Bounds on ground-state correlations in the spinless t–V model on the dimerized chain at n = 3/8

Spinless fermions move on an infinite one-dimensional lattice with sites A and B in each cell. Each cell's bonds, with the far end's cell offset in brackets, are of two types:
  α (strong): A–B, with t = 1, V = 3
  β (weak): B–A(1), with t = 0.3, V = 0.9
Each site has two bonds.

  H = Σ_bonds [−t T_ij + V n_i n_j],

with T_ij = c†_i c_j + h.c. and n_i = c†_i c_i. There are n = 3/8 fermions per site, or 3/4 per cell, and e is the ground-state energy per site. What can be proved about ⟨n(B0) n(A1)⟩ and ⟨T(A0,B0)⟩ and about other local means, in any ground state averaged over the translations and point symmetries of H? Sites are named by position, so B1 is site B of cell 1.

Bounds and proved ranges are rounded outwards (lower ends down, upper ends up), and a tiny safety margin can shift even round values. Percentages and ratios come from the printed numbers.

The state's expectation values (moments) have the given density, and obey four more kinds of constraint. Minimizing and maximizing a mean over all symmetric moments that do so is a semidefinite program, whose dual certifies the range.

Positivity: ⟨O†O⟩ ≥ 0 for every O on one bond, and for all linear combinations of the following. Operators are taken from windows: those of radius 0 to 15, counted in bonds, around the sites A0 B0 A1 B1 A2 B2 A3 B3 hold 8, 10, 12, 14, …, 36 and 38 sites. The largest supplies c_i. That of radius 6 supplies n_i; c†_i c_j; c_i c_j; ñ_i c_j; ñ_i c_l. Here a pair i, j is a bond; l is two bonds from i; ñ_i = n_i − ½. Adjoints are included. Positivity is also imposed for all O on the sites A0 B0 A1 B1 A2 B2. These involve 847 moments and give e ≥ −0.37476.

Energy: a ground state lies below every trial state. Uncorrelated sites, filled at random, have energy 351/1280. A Hartree–Fock state in a quadrupled cell (densities that differ by up to 0.25 on equivalent sites) gives e ≤ −0.36185. Matrix-product states of bond dimension 16 and 40 give e ≤ −0.37198 and −0.37201. So the moments' energy is held below −0.37201.

Stationarity: ⟨[H, O]⟩ = 0 for every number-conserving O. A search among O of low degree gave 19 independent equations with no new moments, raising the bound to −0.37468.

Stability: the state is a ground state of H − μN for some chemical potential μ, so ⟨O†[H − μN, O]⟩ ≥ 0. This is imposed for linear combinations of one-site operators from the window of radius 6. Since μ is unknown, they have to conserve N. For Hermitian O it is the sum rule ⟨[O, [H, O]]⟩ ≥ 0:
  O = n(B0) gives ⟨T(A0,B0)⟩ + 0.3⟨T(B0,A1)⟩ ≥ 0.

The table has the proved ranges as constraints are added, and then as some are weakened again.
constraints | ⟨n(B0) n(A1)⟩ | ⟨T(A0,B0)⟩ | seconds
single bonds and energy | 0.0000 to 0.1540 | 0.5190 to 0.7501 | <0.1
positivity and energy | 0.0514 to 0.0906 | 0.6811 to 0.7340 | 6
+ stationarity | 0.0677 to 0.0817 | 0.7030 to 0.7203 | 5
+ stability | 0.0677 to 0.0817 | 0.7030 to 0.7203 | 5
all four, with the mean-field ceiling −0.36185 | 0.0618 to 0.1002 | 0.6765 to 0.7295 | 5
no energy ceiling | 0.0000 to 0.3751 | −0.0001 to 0.7410 | 3
no energy ceiling and no stability | 0.0000 to 0.3751 | −0.7140 to 0.7415 | 4
For ⟨n(B0) n(A1)⟩, stationarity narrows the range by 64%. With no ceiling it is 27 times as wide. For ⟨T(A0,B0)⟩, stationarity narrows the range by 67%. With no ceiling it is 43 times as wide, and there stability cuts 49% of the range.

With all constraints, the proved ranges are these, beside uncertified values.
mean | bonds apart | proved range | best trial state | mean field
⟨T(A0,B0)⟩ | 1 | 0.7030 to 0.7203 | 0.7159 | 0.7326
⟨T(B0,A1)⟩ | 1 | 0.327 to 0.361 | 0.341 | 0.311
⟨T(A0,A1)⟩ | 2 | 0.196 to 0.220 | 0.211 | 0.207
⟨T(B0,A2)⟩ | 3 | −0.161 to −0.088 | −0.131 | −0.117
⟨T(A0,B1)⟩ | 3 | 0.081 to 0.107 | 0.100 | 0.111
⟨T(A0,A2)⟩ | 4 | −0.161 to −0.098 | −0.142 | −0.122
⟨n(B0) n(A1)⟩ | 1 | 0.0677 to 0.0817 | 0.0772 | 0.1028
⟨n(A0) n(B0)⟩ | 1 | 0.0013 to 0.0029 | 0.0015 | 0.0032
⟨n(A0) n(A1)⟩ | 2 | 0.133 to 0.145 | 0.140 | 0.127
⟨n(B0) n(A2)⟩ | 3 | 0.119 to 0.162 | 0.140 | 0.133
⟨n(A0) n(B1)⟩ | 3 | 0.140 to 0.154 | 0.145 | 0.143
⟨n(A0) n(A2)⟩ | 4 | 0.099 to 0.148 | 0.128 | 0.128

The ranges prove, for instance, ⟨T(A0,B0)⟩ > ⟨T(B0,A1)⟩ and ⟨n(B0) n(A1)⟩ > ⟨n(A0) n(B0)⟩. They exclude the mean-field value of ⟨T(A0,B0)⟩, ⟨T(B0,A1)⟩, ⟨T(A0,B1)⟩, ⟨n(B0) n(A1)⟩, ⟨n(A0) n(B0)⟩ and ⟨n(A0) n(A1)⟩. The energy itself is known to 0.41% of the 0.64623 gained over the uncorrelated sites: −0.37468 ≤ e ≤ −0.37201.